The saturation field of a spin-½ Heisenberg strip with two sites, three triangles and one hexagon per cell

Each cell n ∈ ℤ has spins aₙ and bₙ of length ½ (ħ = 1), and

H = H₀ − h Sᶻ_total, with H₀ = Σₙ [aₙ·bₙ + bₙ·aₙ₊₂ + aₙ·aₙ₊₁ + aₙ·aₙ₊₂ + bₙ·bₙ₊₂].

Bracket h_sat, the least h at which the polarized state is a ground state.

Upper bounds are rounded up, after adding a tiny safety margin.

The polarized state has ⟨H₀⟩ = 1.25 per cell. A magnon (one spin lowered by a step) of momentum k costs an eigenvalue of h + T, where the Hermitian matrix T has

T_aa = −3 + cos k + cos 2k, T_bb = −2 + cos 2k, T_ab = 0.5 (1 + e^(−2ik)).

With u = cos k, det(h + T) = h² + 4u²h + uh − 7h + 4u⁴ + 2u³ − 15u² − 3u + 12. This is h(h − 2) at k = 0 and h² − 4h + 2 at k = π. Over all k, the largest root in h occurs at k ≈ 0.614π. Below it a magnon lowers the energy, so h_sat ≥ h₁ ≈ 4.190348.

For each spin let ν = ½ − Sᶻ and β = S⁺. Then, summing the quadratic form over sites, H = const + β†(h + T)β + V, with

V = Σₙ [ν(aₙ)ν(bₙ) + ν(bₙ)ν(aₙ₊₂) + ν(aₙ)ν(aₙ₊₁) + ν(aₙ)ν(aₙ₊₂) + ν(bₙ)ν(bₙ₊₂)].

Every part is nonnegative at h₁, so h_sat = h₁ exactly.

For comparison, H is the sum of the translates of

K = (1/2) (a₂·b₂ + a₃·b₃ + b₁·a₃ + b₂·a₄ + a₂·a₃ + a₃·a₄) + a₂·a₄ + b₁·b₃ − h[(1/3) (aᶻ₂ + aᶻ₃ + aᶻ₄ + bᶻ₁ + bᶻ₂ + bᶻ₃)],

whose polarized state lies below all its states with 1, 2, 3 and 4 magnons beyond h ≈ 4.50000, 4.125, 2.750 and 2.062 respectively (no larger number needs more than the highest of these), so h_sat ≤ 4.50001. Adding to K the best terms that cancel between translates gives 4.19035.

With coupling g on bₙ·bₙ₊₂, the cluster b₁…a₅ confirms each h₁ as h_sat to 0.00001:

g | h₁ | reached at
−1 | 4.1389 | k ≈ 0.590π
0.25 | 4.1534 | k ≈ 0.599π
0.5 | 4.1605 | k ≈ 0.603π
1.5 | 4.2914 | k ≈ 0.618π
2 | 5 | cos k = 0
3 | 7 | cos k = 0